Do 5dπ and 5fπ cross in ClLi¹⁹⁺?

An electron in ℝ³ has H = −½Δ − 17/r_A − 3/r_B in atomic units, with A and B fixed R apart. In ξ = (r_A+r_B)/R and η = (r_B−r_A)/R, the level 5dπ has axial angular momentum m = 1, 2 nodes in ξ and one node in η, and 5fπ has m = 1, one node in ξ and 2 nodes in η (the names are those of the united atom). Are their energies E(R) ever equal?

Bounds are rounded outwards (lower ones down, upper ones up). The column "apart by at least" and the percentage come from the printed bounds.

5dπ starts from charge 20's 5d as −8 − (272/175)R². 4pπ and 5dπ never cross, so at large R they end at −289/32 (n = 4 on A) and −289/50 (n = 5 on A), 5dπ with parabolic numbers n₁ = 2, n₂ = 1. There it is about −289/50 − 3/R + 45/(34R²).
5fπ starts from charge 20's 5f as −8 − (136/175)R². 3pπ, 4dπ and 5fπ never cross, so at large R they end at −289/18 (n = 3 on A), −289/32 (n = 4 on A) and −289/50 (n = 5 on A), 5fπ with parabolic numbers n₁ = 1, n₂ = 2. There it is about −289/50 − 3/R − 45/(34R²).
These series put 5dπ lower at small R and 5fπ lower at large R.

With E = −2p²/R², 2r_Ar_B(H−E) is the sum of X = −∂(ξ²−1)∂ + 1/(ξ²−1) + p²(ξ²−1) − 20Rξ on ξ > 1 and Y = −∂(1−η²)∂ + 1/(1−η²) + p²(1−η²) − 14Rη on |η| < 1. 5dπ pairs X's third eigenvalue α with Y's second β, and 5fπ the second with the third. As α + β grows with p and vanishes at the level, a level is above a trial energy exactly when its α + β > 0 there. On Laguerre and Legendre series, X and Y are diagonal plus a sum of squares. Dropping the squares beyond a cut gives exact floors under α and β, and zeroing the coefficients beyond it gives ceilings.
At R = 0.15 and p = 0.3004, 5dπ has α ≤ −6.105 and β ≤ 6.100, so α + β ≤ −0.005; 5fπ has α ≥ −12.077 and β ≥ 12.084, so α + β ≥ 0.007. So 5dπ < −2(0.3004/0.15)² < 5fπ.
At R = 0.25 and p = 0.5012, 5dπ has α ≥ −6.251 and β ≥ 6.260, so α + β ≥ 0.009; 5fπ has α ≤ −12.25 and β ≤ 12.24, so α + β ≤ −0.01. So 5fπ < −2(0.5012/0.25)² < 5dπ.
Hence they cross between 0.15 and 0.25. At 0.25, cuts at N Laguerre and L Legendre terms give:
N | L | 5fπ | 5dπ | apart by at least | time
4 | 4 | [−9.06, −8.02] | [−11.60, −7.94] | overlap | 6 ms
5 | 4 | [−8.37, −8.04] | [−10.46, −8.02] | overlap | 6 ms
6 | 4 | [−8.16, −8.04] | [−9.57, −8.03] | overlap | 7 ms
7 | 4 | [−8.16, −8.04] | [−8.86, −8.03] | overlap | 7 ms
8 | 4 | [−8.16, −8.04] | [−8.27, −8.03] | overlap | 7 ms
10 | 6 | [−8.0476, −8.0475] | [−8.0323, −8.0322] | 0.0152 | 8 ms

Bisecting [0.15, 0.25], with cuts that enclose each level to 1/30 of their difference before rounding:
R | 5dπ | 5fπ | lower | N, L (each the larger of the two levels')
0.2 | [−8.0325, −8.0324] | [−8.0308, −8.0307] | 5dπ | 11, 6
0.22 | [−8.0336, −8.0334] | [−8.0372, −8.0370] | 5fπ | 10, 6
0.21 | [−8.03315, −8.03313] | [−8.03388, −8.03385] | 5fπ | 10, 6
0.205 | [−8.03283, −8.03282] | [−8.03231, −8.03229] | 5dπ | 11, 6
0.208 | [−8.03303, −8.03302] | [−8.03324, −8.03322] | 5fπ | 10, 7
0.206 | [−8.03290, −8.03289] | [−8.03261, −8.03260] | 5dπ | 10, 7
0.207 | [−8.032964, −8.032963] | [−8.032920, −8.032918] | 5dπ | 11, 7
0.2075 | [−8.032996, −8.032993] | [−8.033077, −8.033075] | 5fπ | 10, 7
A crossing lies in [0.207, 0.2075], a range of 0.24%. The product RE falls as R grows, by the virial theorem, so the energy there is between 0.2075×(−8.033)/0.207 ≥ −8.053 and 0.207×(−8.0329)/0.2075 ≤ −8.013, using long cuts for 5dπ's floor at 0.2075 and its ceiling at 0.207.

There, uncertified, 5dπ has kinetic energy 8.046, ⟨ξ⟩ = 6.24 and ⟨η⟩ = −0.05 in its eigenfunctions of X and Y, and 5fπ has 8.098, 8.40 and −0.05, so the slopes differ by 0.052/0.207 ≈ 0.25. Both have m = 1, yet the non-crossing rule fails, because α is a further conserved quantity: about −6.18 for 5dπ and −12.2 for 5fπ.

Since RE falls, on a stretch [x, y] the difference 5dπ − 5fπ is at least (y × 5dπ's floor at y − x × 5fπ's ceiling at x)/y:
on [0.488, 0.5], (0.488×8.15 − 0.5×7.9)/0.5 ≥ 0.0544;
on [0.477, 0.488], (0.477×8.14 − 0.488×7.91)/0.488 ≥ 0.0465;
on [0.467, 0.477], (0.467×8.14 − 0.477×7.92)/0.477 ≥ 0.0493;
on [0.4571, 0.467], (0.4571×8.13 − 0.467×7.93)/0.467 ≥ 0.0276;
on [0.448, 0.4571], (0.448×8.13 − 0.4571×7.93)/0.4571 ≥ 0.0381;
on [0.4395, 0.448], (0.4395×8.13 − 0.448×7.94)/0.448 ≥ 0.0357;
on [0.4316, 0.4395], (0.4316×8.12 − 0.4395×7.95)/0.4395 ≥ 0.0240;
on [0.25, 0.25006], (0.25×8.047 − 0.25006×8.033)/0.25006 ≥ 0.0120.
With 114 more such stretches, not shown, that excludes a crossing from 0.25 to 0.5.